Four estimates tested against bounds for the three-state quantum Potts model on two triangles that share a side

The bonds ⟨ij⟩ are 1–2, 1–3, 2–3, 2–4, 3–4. Each site has one of three colours. A bond with equal colours has energy J, and each change of one site's colour has amplitude −h. On which side of the lowest eigenvalue E₀ do the usual estimates from three moments of a state φ fall?
  (a) J = 3; h = 1; φ is built from a configuration of lowest energy
  (b) J = −1; h = 1; φ is built from a configuration of lowest energy

Bounds are rounded outwards (lower ones down, upper ones up), while estimates and Ritz values are rounded to the nearest. Percentages come from the rounded numbers as printed.

(a) No off-diagonal element is positive, so by Perron–Frobenius some ground state is nonnegative and has every symmetry. Up to the site permutations (1 4) and (2 3), and renaming the colours, the amplitudes (with their weights) are ψ₁ on AAAA (3), ψ₂ on AAAB (12), ψ₃ on AABA (12), ψ₄ on AABB (12), ψ₅ on AABC (24), ψ₆ on ABBA (6), ψ₇ on ABBC (6), ψ₈ on ABCA (6). The weight w counts the configurations that share an amplitude. H is symmetric for the squared norm Σ wψ², and ⟨H⟩ = Σ wψ(Hψ)/Σ wψ². On the amplitudes, H acts as
  (Hψ)₁ = 15ψ₁ − 4ψ₂ − 4ψ₃
  (Hψ)₂ = −ψ₁ + 8ψ₂ − 2ψ₄ − 2ψ₅ − ψ₆ − ψ₇
  (Hψ)₃ = −ψ₁ + 5ψ₃ − 2ψ₄ − 2ψ₅ − ψ₆ − ψ₈
  (Hψ)₄ = −2ψ₂ − 2ψ₃ + 6ψ₄ − 4ψ₅
  (Hψ)₅ = −ψ₂ − ψ₃ − 2ψ₄ + ψ₅ − ψ₇ − ψ₈
  (Hψ)₆ = −2ψ₂ − 2ψ₃ + 3ψ₆ − 2ψ₇ − 2ψ₈
  (Hψ)₇ = −2ψ₂ − 4ψ₅ − 2ψ₆ + 3ψ₇
  (Hψ)₈ = −2ψ₃ − 4ψ₅ − 2ψ₆

φ = (0, 0, 0, 0, 0, 0, 0, 1) has Hφ = (0, 0, −1, 0, −1, −2, 0, 0) and H²φ = (4, 4, −1, 6, 0, −4, 8, 10). Its means of H, H² and H³ are 0/6, 60/6, 60/6, so its energy is η = 0, with variance σ² = 10 and third central moment κ = 10. In the span of φ and Hφ, the Ritz values are η + y ± √(y² + σ²) with y = κ/(2σ²), here 1/2 ± √(1/4 + 10) ≈ −2.702, 3.702, and φ's squared overlap with the lower state is p = [1 + y/√(y² + σ²)]/2 ≈ 0.578.

For any positive ψ, the lowest level is a weighted average of the entry-by-entry ratios Hψ/ψ, as the overlap of ψ with that nonnegative ground state shows. So the least ratio is a lower bound (Barta), while ⟨H⟩ is an upper bound. ψ = (8, 14, 21, 19, 30, 33, 30, 54) gives Hψ = (−20, −57, −88, −76, −127, −139, −124, −228), with ratios of about −2.5, −4.07, −4.19, −4, −4.23, −4.21, −4.13, −4.22. The least gives E₀ ≥ −127/30 ≥ −4.2334, and ⟨H⟩ = (−480 − 9576 − 22176 − 17328 − 91440 − 27522 − 22320 − 73872)/(192 + 2352 + 5292 + 4332 + 21600 + 6534 + 5400 + 17496) ≤ −4.1886.

Hence −4.2334 ≤ E₀ ≤ −4.1886, a gap of 1.1% of the trial energy's depth below the best unsymmetrized configuration (at 0). Numerically (uncertified) E₀ ≈ −4.1897, so the lower bound has 98% of the slack.

Set against that enclosure, the estimates from φ (with the Ritz values and p unrounded) are
  Weinstein, η − σ: −3.162, above E₀
  Temple, η − σ²/(β − η) with the upper Ritz value for β: −2.702, above E₀
  Davidson, which multiplies the lower Ritz value's gain on η by 2 − p: −3.841, above E₀
  connected moments, η − σ⁴/κ: −10.000, below E₀
Temple's formula has returned the lower Ritz value, an upper bound: it needs a β that is at most the second level. Weinstein's interval η ± σ always holds some level, but here not the lowest.

(b) Now
  (Hψ)₁ = −5ψ₁ − 4ψ₂ − 4ψ₃
  (Hψ)₂ = −ψ₁ − 4ψ₂ − 2ψ₄ − 2ψ₅ − ψ₆ − ψ₇
  (Hψ)₃ = −ψ₁ − 3ψ₃ − 2ψ₄ − 2ψ₅ − ψ₆ − ψ₈
  (Hψ)₄ = −2ψ₂ − 2ψ₃ − 2ψ₄ − 4ψ₅
  (Hψ)₅ = −ψ₂ − ψ₃ − 2ψ₄ − 3ψ₅ − ψ₇ − ψ₈
  (Hψ)₆ = −2ψ₂ − 2ψ₃ − ψ₆ − 2ψ₇ − 2ψ₈
  (Hψ)₇ = −2ψ₂ − 4ψ₅ − 2ψ₆ − ψ₇
  (Hψ)₈ = −2ψ₃ − 4ψ₅ − 2ψ₆

φ = (1, 0, 0, 0, 0, 0, 0, 0) has Hφ = (−5, −1, −1, 0, 0, 0, 0, 0) and H²φ = (33, 9, 8, 4, 2, 4, 2, 2). Its means of H, H² and H³ are −15/3, 99/3, −699/3, so η = −5, with σ² = 8 and κ = 12. The Ritz values are −17/4 ± √(9/16 + 8) ≈ −7.176, −1.324, and p ≈ 0.628.

ψ = (48, 32, 27, 26, 22, 23, 23, 19) gives Hψ = (−476, −318, −267, −258, −219, −225, −221, −188), with ratios of about −9.92, −9.94, −9.89, −9.92, −9.95, −9.78, −9.61, −9.89. The least gives E₀ ≥ −219/22 ≥ −9.9546, and ⟨H⟩ = (−68544 − 122112 − 86508 − 80496 − 115632 − 31050 − 30498 − 21432)/(6912 + 12288 + 8748 + 8112 + 11616 + 3174 + 3174 + 2166) ≤ −9.8998.

Hence −9.9546 ≤ E₀ ≤ −9.8998, a gap of 1.1% of the trial energy's depth below the best unsymmetrized configuration (at −5). Numerically E₀ ≈ −9.9007, so the lower bound has 98% of the slack.

Set against that enclosure, the estimates from φ (with the Ritz values and p unrounded) are
  Weinstein: −7.828, above E₀
  Temple: −7.176, above E₀
  Davidson: −7.985, above E₀
  connected moments: −10.333, below E₀